Glauber dynamics of the Ising ferromagnet in a field on the martini lattice

Every site of the martini lattice, a honeycomb with every second site replaced by a triangle (each triangle site has 2 triangle bonds and 1 linking bond; each lone site has 3 linking bonds) has a spin + or −. A configuration's weight has a factor 5/3 per bond with equal spins and 2 per +. At rate 1 each site is redrawn given the rest. Bound the generator's least nonzero decay rate Δ, for all large periodic systems whose sides are multiples of 6 cells.

All bounds and ranges are rounded outwards (lower limits down, upper ones up). The percentage width comes from the printed bounds.

Dobrushin's bound. A one-site difference between two coupled copies heals at rate 1. It spreads to a neighbour no faster than its influence, the total variation by which it changes that neighbour's law. So Δ ≥ 1 − Σ influence. Throughout, outside neighbours are treated as independent, even if shared or adjacent, which only adds cases. A site's law, as one neighbour (the partner) changes, with one row for each value of its odds:
other neighbours | odds +:− without the partner | P(+) if the partner is +, − | influence
triangle site, triangle bond:
triangle +, linking + | 50:9 | 250/277, 10/13 | 480/3601
triangle +, linking − | 2:1 | 10/13, 6/11 | 32/143
triangle −, linking − | 18:25 | 6/11, 54/179 | 480/1969
triangle site, linking bond:
triangle ++ | 50:9 | 250/277, 10/13 | 480/3601
triangle +− | 2:1 | 10/13, 6/11 | 32/143
triangle −− | 18:25 | 6/11, 54/179 | 480/1969
lone site, linking bond:
linking ++ | 50:9 | 250/277, 10/13 | 480/3601
linking +− | 2:1 | 10/13, 6/11 | 32/143
linking −− | 18:25 | 6/11, 54/179 | 480/1969
With the largest influences rounded up, 1 − max(2·0.2438 + 1·0.2438, 3·0.2438) gives Δ ≥ 0.2686.

Pairs. Minus the generator is a sum H of projectors hₓ = 1 − (conditional average over site x), which commute unless adjacent, so H² ≥ H + Σ{h,h′} over bonds. Also {h,h′} ≥ −c(th + h′/t) for any t > 0, with c the two sites' maximal correlation given the rest. The largest distinct values:
bond | their odds without each other | joint weights | c²
triangle | 18:25, 18:25 | [[324,270], [270,625]] | 129600²/(594·895·594·895) = 0.0594
linking | 18:25, 18:25 | [[324,270], [270,625]] | 129600²/(594·895·594·895) = 0.0594
So the largest c on each bond equals the largest influence, and this gains nothing on Dobrushin.

The coefficient of h may depend on the other sites, which h leaves alone. An exact check shows {h,h′} + ah + a′h′ ≥ 0 with these a, listed by the site's odds without its partner, for partner +, −:
triangle site, triangle bond: 50:9 → 0.21, 0.06; 2:1 → 0.28, 0.15; 18:25 → 0.33, 0.21
lone site, linking bond: 50:9 → 0.21, 0.06; 2:1 → 0.28, 0.15; 18:25 → 0.33, 0.21
triangle site, linking bond: 50:9 → 0.21, 0.06; 2:1 → 0.28, 0.15; 18:25 → 0.33, 0.21
Over its bonds, a site's a add up, for example, to 0.06 + 0.28 + 0.28 = 0.62 amid triangle +−, linking + (triangle); 2·0.28 + 0.06 = 0.62 amid triangle ++, linking − (triangle); 0.15 + 0.33 + 0.15 = 0.63 amid triangle +−, linking − (triangle); 2·0.15 + 0.33 = 0.63 amid triangle −−, linking + (triangle); 2·0.21 + 0.21 = 0.63 amid triangle −−, linking − (triangle); 0.06 + 2·0.28 = 0.62 amid linking ++− (lone); 2·0.15 + 0.33 = 0.63 amid linking +−− (lone). The largest possible sum is 0.63, so Δ ≥ 0.37.

Clusters. A semidefinite program shares the products in H² among the bonds and the connected sets of k sites, so that each set's Σb{h,h′} + Σah is ≥ 0 for every boundary. Then Δ ≥ 1 − Σa, summed over the sets that contain a site.
k | shapes | boundary cases | Δ ≥ (each a constant) | Δ ≥ (each a depends on the neighbours) | unknowns in the latter | seconds
2 | 2 | 15 | 0.2686 | 0.386 | 18 | 0.02
3 | 3 | 49 | 0.291 | 0.421 | 62 | 0.08
4 | 4 | 91 | 0.345 | 0.465 | 106 | 0.7
5 | 5 | 195 | 0.366 | 0.470 | 184 | 6
Without the positive products of non-neighbours, k = 5 gives 0.409.

Upper bound. Δ ≤ ⟨H²⟩/⟨H⟩ for any test function. Take Σεₓuₓ, with u = 1, −1 on +, − and ε of one sign. With dₓ = hₓuₓ, the ratio is 1 + 2Σ_bonds Re(ε*ε′)⟨dd′⟩/Σ_sites |ε|²⟨d²⟩. Each average lies between its extremes over all boundary conditions of a surrounding patch:
patch | ⟨d²⟩ triangle | ⟨d²⟩ lone | ⟨dd′⟩ triangle | ⟨dd′⟩ linking | Δ ≤
6 sites (0.02 s) | 0.5 to 0.672 | 0.489 to 0.754 | −0.139 to −0.082 | −0.143 to −0.077 | 0.656
10 sites (0.03 s) | 0.517 to 0.601 | 0.521 to 0.605 | −0.113 to −0.087 | −0.118 to −0.082 | 0.579
14 sites (0.04 s) | 0.523 to 0.57 | 0.527 to 0.577 | −0.107 to −0.088 | −0.101 to −0.085 | 0.547
20 sites (0.9 s) | 0.526 to 0.549 | 0.531 to 0.556 | −0.0971 to −0.0905 | −0.0938 to −0.0869 | 0.517
Per cell, the last is 1 + (−6·0.0905 − 6·0.0869)/(3·0.549 + 0.556). So 0.470 ≤ Δ ≤ 0.517, a width of 9.1% of the upper bound.